Raising a lower bound with batches of operators: two N–H σ bonds and one lone pair of ammonia oxide with its N–H3, N–H4 and N–H5 bonds stretched to 1.20 Å

Ammonia oxide (H₃NO, SMILES [NH3+][O-]), with its N–H3, N–H4 and N–H5 bonds stretched from 1.04 to 1.20 Å. We keep 6 electrons in 5 localized RHF/6-31G* orbitals, and freeze the other 12. Filled in the mean field: 1 = σ(N–H3), 2 = σ(N–H5), 3 = p(O). Empty: 4 = σ*(N–H3), 5 = σ*(N–H5).

Let a_p and b_p remove an up and a down electron from orbital p, and E_pq = a_p†a_q + b_p†b_q. Then H = Σ h_pq E_pq + ½ Σ (pq|rs) (E_pq E_rs − δ_qr E_ps) is defined by these rounded integrals, with h_pq = h_qp and (pq|rs) = (qp|rs) = (rs|pq). Any others are set to zero. That can drop small repulsion integrals. With that and the rounding, this H is only a model of the active space. Energies are in millihartree.
h11 = −2994, h22 = −2994, h33 = −2336, h44 = −2149, h55 = −2149, h12 = −182, h13 = −90, h14 = −376, h15 = −20, h23 = 90, h24 = −20, h25 = −376, h34 = −15, h35 = 15, h45 = −4
(11|11) = 711, (11|22) = 459, (11|33) = 304, (11|44) = 629, (11|55) = 424, (22|22) = 711, (22|33) = 304, (22|44) = 424, (22|55) = 629, (33|33) = 734, (33|44) = 301, (33|55) = 301, (44|44) = 619, (44|55) = 393, (55|55) = 619
(12|12) = 24, (13|13) = 4, (14|14) = 172, (15|15) = 20, (23|23) = 4, (24|24) = 20, (25|25) = 172, (34|34) = 15, (35|35) = 15, (45|45) = 16
(11|12) = 28, (11|13) = −6, (11|14) = 60, (11|15) = −3, (11|23) = −8, (11|24) = 29, (11|25) = 121, (11|34) = 34, (11|35) = −14, (22|12) = 28, (22|13) = 8, (22|14) = 121, (22|15) = 29, (22|23) = 6, (22|24) = −3, (22|25) = 60, (22|34) = 14, (22|35) = −34, (33|12) = −6, (33|13) = 15, (33|14) = 45, (33|15) = −10, (33|23) = −15, (33|24) = −10, (33|25) = 45, (33|34) = −61, (33|35) = 61, (33|45) = −19, (44|12) = 15, (44|13) = −10, (44|14) = 6, (44|15) = −6, (44|23) = −8, (44|24) = 21, (44|25) = 111, (44|34) = 36, (44|35) = −10, (44|45) = −4, (55|12) = 15, (55|13) = 8, (55|14) = 111, (55|15) = 21, (55|23) = 10, (55|24) = −6, (55|25) = 6, (55|34) = 10, (55|35) = −36, (55|45) = −4
(12|14) = 15, (12|15) = 17, (12|24) = 17, (12|25) = 15, (12|45) = 15, (13|14) = 18, (13|24) = −4, (13|25) = 6, (13|45) = −3, (14|15) = 4, (14|23) = −6, (14|24) = −7, (14|25) = 60, (14|34) = −10, (14|35) = −6, (14|45) = −9, (15|23) = 4, (15|24) = 13, (15|25) = −7, (15|45) = 15, (23|25) = −18, (23|45) = 3, (24|25) = 4, (24|45) = 15, (25|34) = 6, (25|35) = 10, (25|45) = −9, (34|35) = −10

E₀ is the lowest energy of this finite-basis H for 6 electrons with total spin 0. ⟨H⟩ is linear in the moments γ_pq = ⟨E_pq⟩ and Γ(pq|rs) = ⟨E_pq E_rs⟩ − δ_qr γ_ps, the spin-free one- and two-electron reduced density matrices (RDMs). As H is real, we can take the state to be real, with γ_pq = γ_qp and Γ(pq|rs) = Γ(rs|pq) = Γ(qp|sr). Minimizing ⟨H⟩ over all values of the moments that meet a chosen set of necessary conditions is a semidefinite program, and gives a lower bound (the variational 2-RDM method, or bootstrap).

Our operators are the excitations E_pq, the triplet excitations M_pq = √6 b_p†a_q, the singlet pairs S_pq = b_q a_p + b_p a_q, the triplet pairs T_pq = √6 a_q a_p, the hole pairs S† and T†, and c_p = √2 a_p and c†. The square roots only clear fractions. Averaging a state over all directions of its spin leaves γ and Γ unchanged, so we always do so, for trial states too. Then γ and Γ determine the averages of our operators' products, through ⟨a_p†a_q⟩ = γ_pq/2, ⟨a_p†b_r†b_s a_q⟩ = [2Γ(pq|rs) + Γ(ps|rq)]/6 and ⟨a_p†a_r†a_s a_q⟩ = [Γ(pq|rs) − Γ(ps|rq)]/6, and the same with a and b exchanged.

The N-representability conditions that we impose are:
- Sum rules, two for the number of electrons and one for the total spin: Σ γ_pp = 6, Σ_r Γ(pq|rr) = 5γ_pq and Σ_r Γ(pr|rq) = −γ_pq.
- The square O†O has ⟨O†O⟩ ≥ 0 for every real combination O of the operators in a chosen basis, so that their moment matrix ⟨A†B⟩ is positive semidefinite. It has a block for each type of operator, and the constant 1 counts as type E. Complete blocks give the P (S, T), Q (S†, T†) and G (E, M) conditions.

For a cubic operator O, the three-body terms cancel in the anticommutator {O†, O} = O†O + OO†, which we take as its square. So ⟨{O†, O}⟩ ≥ 0 is one more condition on the same moments (Erdahl). Cubic operators in the basis get blocks of their own, with entries ⟨{A†, B}⟩. The blocks Ec and Ma hold the products E_pq c_r (spin 1/2) and M_pq a_r (spin 3/2), and if complete they give the T2 condition. Sc and Ta hold S_pq c_r (spin 1/2) and T_pq a_r (spin 3/2), and give T1. Not all are independent, as S_pq c_r + S_qr c_p + S_rp c_q = 0.

This H is small enough to diagonalize, so we do that first. To make a trial state, we take the main kets of the exact lowest state, and optimize and round their amplitudes. This trial state, which we don't normalize, gives an upper bound. In its kets, pq creates the singlet pair a_p†b_q† + a_q†b_p†, and pp creates a_p†b_p†.
ψ = 1000|11 22 33⟩ − 120|11 33 55⟩ − 120|22 33 44⟩ + 18|11 23 55⟩ − 18|13 22 44⟩ − 17|14 25 33⟩ + 16|33 44 55⟩ − 15|12 33 44⟩ − 15|12 33 55⟩ + 13|12 33 45⟩ − 11|11 33 44⟩ − 11|22 33 55⟩ − 10|11 22 44⟩ − 10|11 22 55⟩ + 6|11 22 45⟩ − 5|11 25 33⟩ − 5|14 22 33⟩ − 4|11 25 34⟩ + 4|14 22 35⟩ − 3|11 22 34⟩ + 3|11 22 35⟩ − 3|11 33 45⟩ − 3|22 33 45⟩ + 2|11 23 44⟩ − 2|13 22 55⟩ + 2|13 44 55⟩ + 2|15 33 44⟩ − 2|23 44 55⟩ + 2|24 33 55⟩ + |11 25 44⟩ + |11 44 55⟩ + |13 25 44⟩ + |14 22 55⟩ − |14 23 55⟩ + |22 44 55⟩
Its energy is U ≈ −10336.943, and its correlation energy, counted from its first ket, is 49. The orbitals hold 1.97, 1.97, 2.00, 0.03 and 0.03 electrons. By the gap we mean U minus the lower bound, and by a gain or loss a rise or fall of the lower bound. We also use E₀ to judge our progress and decide when to stop.

We start with every linear and quadratic operator in the basis. The bound is then −10338.225.

For a large molecule, one solve for each operator is too slow, so here we add batches of up to 7. A candidate is an operator or small group that would give its block a negative eigenvalue at the minimizer, and its square is that of the lowest eigenvector. In each round we shortlist up to 80 candidates, by cheap estimates that use ψ. Choices are made before rounding, and ties or very near ties are broken arbitrarily. Gains, losses and computed bounds follow from the rounded gaps, so a very small gain or loss shows as zero. Moments, matrix entries, weights and other diagnostics are each rounded from unrounded values, so they can disagree in the last digits, or show as zero when small. Numbers are computed in floating point unless they are called proved. Proved bounds are rounded outwards, and the windows between them come from the printed numbers, as do percentages. By the minimizer we mean the optimal moments, taken near their analytic centre if they aren't unique.

If a square averages to −v at the minimizer, forcing it up to zero should raise the bound by about kv²/2, where k is its stiffness. A new operator often gains more than that, since it allows other squares too. One extra solve gives the stiffness of every square: 1/k = gᵀ(∇²Φ)⁻¹g, where g is the gradient of that average with respect to the independent moments, and Φ = −μ Σ log det is the interior-point solver's barrier, summed over the blocks and scalar inequalities, at the central path's point with μ = gap/200.

Candidates can overlap, if they push the minimizer the same way. With C_ij = g_iᵀ(∇²Φ)⁻¹g_j, the overlap of two is C_ij/√(C_ii C_jj), and a batch's joint estimate is the maximum of w·v − wᵀCw/2 over weights w ≥ 0. We fill batches in several ways: by violation per operator, by estimate per operator, by whatever adds most to the joint estimate per operator, and by estimate within each of the two most promising blocks, if that gives a full batch that is new. To offset the factors √6, we divide the violations in blocks Ma and Ta by 1.5 before comparing them. We then solve again for each batch and keep the best. The gains of single candidates and pairs are shown only for comparison, and the pairs are mostly those with the lowest and highest overlaps.

The dual solution is a certificate: it writes ⟨H⟩ as the bound plus nonnegative terms, such as weighted squares. A term's slack is its value in ψ, so the slacks add up to the gap and show where the bound, or ψ, falls short. In a tight certificate, an operator's square can therefore have a large weight only if the operator nearly annihilates ψ. A certificate's split into squares isn't unique, so squares that we quote in different places can come from different splits.

Round 1. The gap is 1.282.
Terms with most slack, taking at most one from each block: the square of E11 − E22 + 0.97 E44 − 0.97 E55 + … with weight 66 has 0.39; the square of M14 − M25 + 0.57 M44 − 0.57 M55 + … with weight 23 has 0.14; the square of T14† − T25† + 0.27 T34† + 0.27 T35† + … with weight 18 has 0.11.
The candidates in any of the batches:
add | lowest eigenvector of the enlarged matrix | eigenvalue −v | eigenvector's square in ψ | k | kv²/2 | gain
M12a5, M54a5 | 0.7 M12a5 − 0.7 M54a5 | −0.0033 | 0.00069 | 13000 | 0.071 | 0.054
M21a4, M44a5 | 0.7 M21a4 + 0.7 M44a5 | −0.0033 | 0.00069 | 13000 | 0.071 | 0.054
M41a4, M52a4 | M41a4 − 0.1 M52a4 | −0.0015 | 0.00093 | 16000 | 0.018 | 0.042
M41a5, M51a4, M52a5 | 0.8 M52a5 − 0.6 M51a4 − 0.2 M41a5 | −0.0035 | 0.0016 | 45000 | 0.28 | 0.247
S11c4, S15c2, S25c1 | 0.7 S11c4 + 0.5 S15c2 − 0.4 S25c1 | −0.0025 | 0.0025 | 7600 | 0.024 | 0.030
S14c5, S15c4, S55c2 | 0.7 S15c4 + 0.6 S55c2 − 0.4 S14c5 | −0.0030 | 0.0030 | 6900 | 0.031 | 0.045
S15c4, S55c2 | 0.9 S15c4 + 0.4 S55c2 | −0.0020 | 0.0014 | 15000 | 0.030 | 0.040
S24c5, S44c1 | 0.9 S24c5 + 0.4 S44c1 | −0.0020 | 0.0014 | 15000 | 0.030 | 0.040
Some pairs of them:
one | other | overlap | gain from both
M12a5, M54a5 | M21a4, M44a5 | 0.79 | 0.066
M21a4, M44a5 | S11c4, S15c2, S25c1 | 0.84 | 0.054
M21a4, M44a5 | S24c5, S44c1 | 0.47 | 0.074
M41a4, M52a4 | S14c5, S15c4, S55c2 | −0.13 | 0.092
The batches:
filled by | candidates | sum of estimates | joint estimate | gain
most violated | M12a5, M54a5; M21a4, M44a5; S14c5, S15c4, S55c2 | 0.173 | 0.079 | 0.089
highest estimates | M41a5, M51a4, M52a5; M12a5, M54a5; M21a4, M44a5 | 0.422 | 0.35 | 0.322
best joint estimate | M41a5, M51a4, M52a5; M21a4, M44a5; M41a4, M52a4 | 0.369 | 0.35 | 0.361
block Sc only | S15c4, S55c2; S24c5, S44c1; S11c4, S15c2, S25c1 | 0.084 | 0.043 | 0.107
We keep M21a4, M41a4, M41a5, M44a5, M51a4, M52a4 and M52a5.

Round 2. The gap is 0.921.
Terms with most slack: the square of E14 + 0.46 E22 + 0.44 E55 − 0.4 E44 + … with weight 185 has 0.17; the square of M52a5 − 0.64 M51a4 − 0.2 M41a5 + 0.18 M41a4 + … with weight 85 has 0.16.
The candidates in any of the batches:
add | eigenvector | −v | in ψ | k | kv²/2 | gain
M11a2 | 0.7 M21a4 − 0.5 M11a2 + 0.4 M44a5 − 0.3 M41a4 + … | −0.00076 | 0.0010 | 13000 | 0.004 | 0.008
M12a4 | 0.6 M44a5 + 0.6 M41a4 + 0.3 M51a4 − 0.1 M12a4 + … | −0.0014 | 0.0013 | 15000 | 0.015 | 0.027
M21a2 | 0.8 M41a4 − 0.5 M21a2 − 0.2 M21a4 − 0.2 M44a5 + … | −0.00070 | 0.0011 | 14000 | 0.003 | 0.011
M21a5 | 0.8 M52a5 − 0.5 M51a4 − 0.2 M41a5 − 0.05 M21a5 + … | −0.00037 | 0.0015 | 220000 | 0.015 | 0.027
M22a3 | 0.8 M52a5 − 0.4 M51a4 + 0.3 M21a4 − 0.2 M22a3 + … | −0.00031 | 0.00092 | 350000 | 0.017 | 0.029
M22a5 | 0.7 M44a5 + 0.5 M21a4 − 0.5 M22a5 + 0.2 M41a4 + … | −0.0013 | 0.0015 | 14000 | 0.012 | 0.021
M24a5 | 0.7 M51a4 − 0.7 M52a5 − 0.2 M21a4 − 0.014 M24a5 + … | −0.00032 | 0.0016 | 170000 | 0.009 | 0.019
M42a4 | 0.6 M42a4 − 0.6 M21a4 + 0.4 M51a4 + 0.2 M41a5 + … | −0.0015 | 0.0013 | 12000 | 0.014 | 0.020
M42a5 | 0.7 M41a4 − 0.5 M42a5 + 0.4 M52a5 + 0.2 M21a4 + … | −0.0012 | 0.00091 | 68000 | 0.049 | 0.077
M53a4 | 0.7 M51a4 − 0.6 M52a5 + 0.2 M44a5 − 0.1 M53a4 + … | −0.00080 | 0.0015 | 110000 | 0.035 | 0.058
Some pairs of them:
one | other | overlap | gain from both
M11a2 | M42a4 | 0.77 | 0.029
M12a4 | M22a3 | −0.11 | 0.057
M21a2 | M22a5 | 0.79 | 0.028
M22a3 | M24a5 | −0.21 | 0.056
The batches:
filled by | candidates | sum of estimates | joint estimate | gain
most violated | M42a4; M12a4; M22a5; M42a5; M53a4; M11a2; M21a2 | 0.132 | 0.087 | 0.177
highest estimates | M42a5; M53a4; M22a3; M21a5; M12a4; M42a4; M22a5 | 0.157 | 0.11 | 0.214
best joint estimate | M42a5; M53a4; M22a3; M12a4; M24a5; M21a5; M42a4 | 0.154 | 0.11 | 0.250
We keep M12a4, M21a5, M22a3, M24a5, M42a4, M42a5 and M53a4.

Round 3. The gap is 0.671.
Slack in each block or other part of the certificate, leaving out any that rounds to zero: E 0.39, M 0.05, S 0.03, S† 0.05, T† 0.06, Ma 0.09.
Terms with most slack: the square of E14 + 0.65 E25 + 0.23 E22 − 0.36 + … with weight 297 has 0.15; the square of M52a5 − 0.86 M51a4 + 0.39 M41a4 + 0.29 M21a4 + … with weight 73 has 0.06.
The candidates in any of the batches:
add | eigenvector | −v | in ψ | k | kv²/2 | gain
M11a2 | 0.7 M52a5 + 0.5 M11a2 − 0.4 M51a4 − 0.2 M22a3 + … | −0.00080 | 0.00080 | 20000 | 0.006 | 0.032
M11a3 | 0.7 M41a4 − 0.4 M21a4 + 0.3 M51a4 + 0.3 M11a3 + … | −0.00045 | 0.00065 | 56000 | 0.006 | 0.009
M21a2 | 0.6 M51a4 − 0.5 M21a2 + 0.5 M41a4 + 0.3 M44a5 + … | −0.00069 | 0.00092 | 23000 | 0.005 | 0.012
M21a3 | 0.8 M51a4 + 0.4 M41a4 − 0.3 M21a4 + 0.07 M21a3 + … | −0.00029 | 0.00078 | 94000 | 0.004 | 0.009
M22a5 | 0.7 M21a4 + 0.3 M44a5 − 0.3 M41a4 − 0.3 M22a5 + … | −0.00034 | 0.00077 | 110000 | 0.006 | 0.011
M23a4 | 0.8 M21a4 + 0.4 M44a5 − 0.3 M51a4 + 0.2 M23a4 + … | −0.00043 | 0.00057 | 59000 | 0.005 | 0.014
M32a3 | 0.8 M52a5 − 0.4 M51a4 + 0.3 M32a3 + 0.2 M42a4 + … | −0.00042 | 0.00038 | 140000 | 0.012 | 0.032
M43a5 | 0.5 M44a5 + 0.5 M41a4 − 0.5 M42a5 − 0.09 M43a5 + … | −0.00052 | 0.00086 | 51000 | 0.007 | 0.010
M51a3 | 0.7 M51a4 − 0.6 M21a4 − 0.3 M52a5 + 0.007 M51a3 + … | −0.00028 | 0.00054 | 160000 | 0.006 | 0.014
M54a5 | 0.6 M54a5 + 0.6 M41a4 + 0.3 M51a4 − 0.2 M42a5 + … | −0.0012 | 0.00094 | 12000 | 0.009 | 0.013
S11c4, S15c2, S24c5 | 0.9 S24c5 − 0.3 S15c2 − 0.3 S11c4 | −0.00029 | 0.00060 | 15000 | 0.001 | 0.001
S14c5, S45c1 | 0.7 S14c5 + 0.7 S45c1 | −0.00022 | 0.00022 | 53000 | 0.001 | 0.002
S15c4 | S15c4 | −0.00043 | 0.00040 | 14000 | 0.001 | 0.002
S15c4, S35c4 | S15c4 + 0.2 S35c4 | −0.00065 | 0.00039 | 13000 | 0.003 | 0.003
Some pairs of them:
one | other | overlap | gain from both
M11a2 | M21a3 | −0.19 | 0.043
M11a2 | M32a3 | 0.96 | 0.032
M21a2 | M21a3 | 0.36 | 0.019
S14c5, S45c1 | S15c4 | 1.00 | 0.002
The batches:
filled by | candidates | sum of estimates | joint estimate | gain
most violated | M54a5; M11a2; M21a2; S15c4; M43a5; M11a3; M23a4 | 0.039 | 0.030 | 0.081
highest estimates | M32a3; M54a5; M43a5; M22a5; M11a2; M51a3; M11a3 | 0.052 | 0.034 | 0.074
best joint estimate | M32a3; M51a3; M54a5; M43a5; M23a4; M21a3; M11a3 | 0.049 | 0.038 | 0.093
block Sc only | S15c4, S35c4; S14c5, S45c1; S11c4, S15c2, S24c5 | 0.005 | 0.003 | 0.003
We keep M11a3, M21a3, M23a4, M32a3, M43a5, M51a3 and M54a5.

Round 4. The gap is 0.578.
The candidates in any of the batches:
add | eigenvector | −v | in ψ | k | kv²/2 | gain
M11a5 | 0.6 M41a4 − 0.5 M21a4 + 0.4 M54a5 − 0.2 M11a5 + … | −0.00013 | 0.00054 | 220000 | 0.002 | 0.005
M12a5 | 0.7 M12a5 − 0.5 M52a5 + 0.3 M22a3 + 0.2 M41a4 + … | −0.00085 | 0.00050 | 19000 | 0.007 | 0.010
M14a5 | 0.9 M42a5 − 0.2 M51a4 + 0.2 M42a4 + 0.03 M14a5 + … | −0.00086 | 0.00035 | 40000 | 0.015 | 0.027
M21a2 | 0.9 M21a2 − 0.2 M44a5 − 0.2 M41a4 + 0.2 M21a4 + … | −0.00048 | 0.00058 | 15000 | 0.002 | 0.003
M21a2, M32a5 | 0.7 M21a2 − 0.4 M32a5 − 0.4 M44a5 − 0.2 M42a5 + … | −0.0015 | 0.0010 | 8600 | 0.010 | 0.013
M31a4 | 0.5 M41a4 − 0.4 M31a4 + 0.4 M51a4 − 0.3 M54a5 + … | −0.00062 | 0.00065 | 26000 | 0.005 | 0.008
M32a4 | 0.7 M41a4 + 0.4 M54a5 − 0.3 M42a5 + 0.06 M32a4 + … | −0.00027 | 0.00077 | 110000 | 0.004 | 0.007
M33a4 | 0.6 M41a4 − 0.6 M21a4 + 0.3 M52a5 + 0.2 M33a4 + … | −0.00018 | 0.00029 | 140000 | 0.002 | 0.006
M34a5 | 0.5 M42a4 − 0.4 M54a5 − 0.4 M51a4 + 0.012 M34a5 + … | −0.00051 | 0.00089 | 37000 | 0.005 | 0.010
M43a4 | 0.5 M51a4 − 0.5 M42a4 + 0.3 M52a5 − 0.3 M43a4 + … | −0.00034 | 0.0012 | 36000 | 0.002 | 0.005
Some pairs of them:
one | other | overlap | gain from both
M12a5 | M21a2, M32a5 | 0.55 | 0.021
M14a5 | M21a2 | −0.25 | 0.037
M14a5 | M33a4 | −0.08 | 0.033
M34a5 | M43a4 | 0.54 | 0.016
The batches:
filled by | candidates | sum of estimates | joint estimate | gain
most violated | M14a5; M12a5; M21a2, M32a5; M31a4; M34a5; M43a4 | 0.044 | 0.034 | 0.106
highest estimates | M14a5; M12a5; M31a4; M34a5; M21a2, M32a5; M32a4 | 0.046 | 0.034 | 0.107
best joint estimate | M14a5; M12a5; M31a4; M34a5; M33a4; M21a2; M11a5 | 0.038 | 0.042 | 0.104
We keep M12a5, M14a5, M21a2, M31a4, M32a4, M32a5 and M34a5.

Round 5. The gap is 0.471.
Terms with most slack: the square of E14 + 0.8 E25 + 0.16 E41 − 0.4 + … with weight 260 has 0.14; the square of M52a5 − 0.95 M51a4 + 0.46 M21a4 + 0.35 M21a2 + … with weight 50 has 0.05.
The candidates in any of the batches:
add | eigenvector | −v | in ψ | k | kv²/2 | gain
M11a4, M22a4, M41a2 | 0.7 M22a4 − 0.5 M11a4 + 0.3 M21a5 − 0.2 M51a4 + … | −0.0014 | 0.0011 | 22000 | 0.022 | 0.058
M11a4, M41a2, M41a3 | 0.9 M11a4 − 0.2 M31a4 + 0.2 M41a4 − 0.1 M42a4 + … | −0.0012 | 0.00035 | 60000 | 0.043 | 0.090
M11a5, M31a5, M51a2 | 0.9 M11a5 − 0.2 M32a5 + 0.2 M12a4 − 0.2 M31a5 + … | −0.0012 | 0.00038 | 36000 | 0.026 | 0.071
M12a3 | 0.7 M42a5 − 0.4 M32a3 − 0.3 M42a4 − 0.1 M12a3 + … | −0.00046 | 0.00041 | 110000 | 0.012 | 0.017
M31a5 | 0.5 M44a5 + 0.5 M32a5 + 0.4 M12a5 + 0.1 M31a5 + … | −0.00039 | 0.00024 | 90000 | 0.007 | 0.008
M33a5 | 0.7 M12a5 − 0.5 M52a5 − 0.3 M54a5 − 0.3 M33a5 + … | −0.00031 | 0.00034 | 120000 | 0.006 | 0.010
M43a4 | 0.4 M42a4 − 0.3 M21a2 − 0.3 M51a4 + 0.3 M43a4 + … | −0.00033 | 0.00090 | 79000 | 0.004 | 0.009
M51a2 | 0.6 M21a4 + 0.5 M21a2 − 0.4 M51a4 − 0.008 M51a2 + … | −0.00015 | 0.00033 | 390000 | 0.004 | 0.009
M51a5 | 0.7 M51a5 + 0.6 M51a4 − 0.3 M41a4 − 0.2 M12a5 + … | −0.00045 | 0.00051 | 50000 | 0.005 | 0.011
Some pairs of them:
one | other | overlap | gain from both
M11a4, M22a4, M41a2 | M51a2 | −0.21 | 0.071
M11a4, M41a2, M41a3 | M11a5, M31a5, M51a2 | 0.53 | 0.142
M12a3 | M51a5 | 0.44 | 0.030
M33a5 | M51a2 | −0.04 | 0.020
The batches:
filled by | candidates | sum of estimates | joint estimate | gain
most violated | M12a3; M51a5; M11a4, M22a4, M41a2; M31a5; M43a4 | 0.050 | 0.036 | 0.125
highest estimates | M11a4, M41a2, M41a3; M12a3; M11a5, M31a5, M51a2 | 0.081 | 0.049 | 0.147
best joint estimate | M11a4, M41a2, M41a3; M33a5; M51a2; M12a3; M31a5 | 0.072 | 0.067 | 0.135
We keep M11a4, M11a5, M12a3, M31a5, M41a2, M41a3 and M51a2.

Round 6. The gap is 0.324.
Terms with most slack: the square of E25 + 0.82 E14 + 0.18 E11 − 0.55 + … with weight 207 has 0.10; the square of M11a4 + 0.67 M42a5 − 0.59 M12a5 + 0.53 M21a2 + … with weight 62 has 0.030.
The candidates in any of the batches:
add | eigenvector | −v | in ψ | k | kv²/2 | gain
M13a5 | 0.6 M52a5 + 0.4 M54a5 + 0.3 M11a5 − 0.2 M13a5 + … | −0.00018 | 0.00016 | 310000 | 0.005 | 0.008
M22a4 | 0.8 M22a4 − 0.3 M11a4 + 0.3 M21a4 + 0.2 M21a5 + … | −0.00087 | 0.00024 | 66000 | 0.025 | 0.030
M22a5 | 0.6 M22a5 + 0.4 M12a5 − 0.3 M32a5 − 0.3 M54a5 + … | −0.00055 | 0.00025 | 98000 | 0.015 | 0.023
M23a5 | 0.5 M32a5 + 0.5 M54a5 + 0.4 M52a5 + 0.08 M23a5 + … | −0.00032 | 0.000077 | 170000 | 0.009 | 0.011
M31a2 | 0.6 M21a2 + 0.4 M31a2 + 0.3 M11a5 + 0.3 M54a5 + … | −0.00032 | 0.00028 | 98000 | 0.005 | 0.014
M31a3 | 0.5 M31a3 − 0.4 M51a4 + 0.4 M41a4 − 0.3 M21a2 + … | −0.00016 | 0.00012 | 230000 | 0.003 | 0.006
M33a4 | 0.7 M11a4 + 0.6 M33a4 − 0.3 M21a4 − 0.2 M54a5 + … | −0.00037 | 0.00011 | 280000 | 0.019 | 0.030
M33a5 | 0.4 M12a5 − 0.4 M54a5 − 0.4 M33a5 − 0.4 M44a5 + … | −0.00033 | 0.000083 | 370000 | 0.020 | 0.023
M42a3 | 0.6 M11a5 − 0.4 M42a5 − 0.4 M44a5 + 0.009 M42a3 + … | −0.00025 | 0.00023 | 420000 | 0.013 | 0.016
M43a4 | 0.6 M21a2 − 0.5 M42a4 + 0.3 M11a4 − 0.2 M43a4 + … | −0.000078 | 0.00018 | 900000 | 0.003 | 0.006
M52a3 | 0.5 M32a5 + 0.4 M52a5 + 0.4 M54a5 − 0.009 M52a3 + … | −0.00033 | 0.000080 | 180000 | 0.010 | 0.012
Some pairs of them:
one | other | overlap | gain from both
M22a5 | M33a5 | 0.86 | 0.023
M23a5 | M52a3 | 0.99 | 0.035
M31a2 | M43a4 | −0.32 | 0.021
The batches:
filled by | candidates | sum of estimates | joint estimate | gain
most violated | M22a4; M22a5; M33a4; M33a5; M52a3; M23a5; M31a2 | 0.103 | 0.043 | 0.131
highest estimates | M22a4; M33a5; M33a4; M22a5; M42a3; M52a3; M23a5 | 0.111 | 0.046 | 0.120
best joint estimate | M22a4; M33a5; M42a3; M31a2; M31a3; M43a4; M13a5 | 0.074 | 0.057 | 0.106
We keep M22a4, M22a5, M23a5, M31a2, M33a4, M33a5 and M52a3. To see why M23a5 and M52a3 go together, note that M23a5|11 33 55⟩ = M52a3|11 22 33⟩. These kets have amplitudes −120 and 1000 in ψ, so they cancel in M23a5 + 0.12 M52a3. Its square averages to 0.0051 in ψ, against 0.090 for M23a5 alone.

With 42 operators added, the bound is −10337.136 and the gap is 0.193. We stop here, because we find too few candidates to choose between batches.

To judge what completing one block would gain, we can add up kv²/2 over the negative eigenvectors that it would have at the last minimizer:
block | lowest eigenvalue | Σ kv²/2 | gain
Ec | −0.00077 | 0.16 | 0.159
Ma | −0.00053 | 0.031 | 0.045
Sc | −0.00059 | 0.028 | 0.037
Ta | 0 | 0 | 0.000
Completing every cubic block would leave a gap of 0.034.

The sum-of-squares certificate for the conditions that we chose, rounded to rational numbers and verified in exact arithmetic, proves E₀ ≥ −10337.136. These are some of its main squares:
weight | operator | slack
228 | M11a5 + 0.72 M33a5 + 0.72 M22a5 + 0.6 M44a5 + … | 0.004
212 | M54a5 − 0.79 M33a4 − 0.78 M11a4 − 0.7 M22a4 + … | 0.002
127 | M44a5 + 0.62 M33a5 − 0.59 M22a4 + 0.42 M22a5 + … | 0.012
71 | M11a4 − 0.69 M22a5 + 0.56 M22a4 + 0.5 M33a4 + … | 0.008
43 | M31a4 + 0.77 M32a5 + 0.61 M22a4 + 0.54 M33a4 + … | 0.006
33 | M52a5 + 0.72 M42a4 + 0.69 M22a4 + 0.54 M23a5 + … | 0.012
Since M31a4 puts an electron into the nearly full p(O), and its adjoint puts an electron into the nearly full σ(N–H3), both nearly annihilate ψ, and its square averages to only 0.0039 there.

With the trial state, we have proved −10337.136 ≤ E₀ ≤ −10336.943, a window of 0.193, or 0.39% of ψ's correlation energy. Our earlier diagonalization gave E₀ ≈ −10336.974, so the lower bound is off by 0.162 and the upper by 0.031.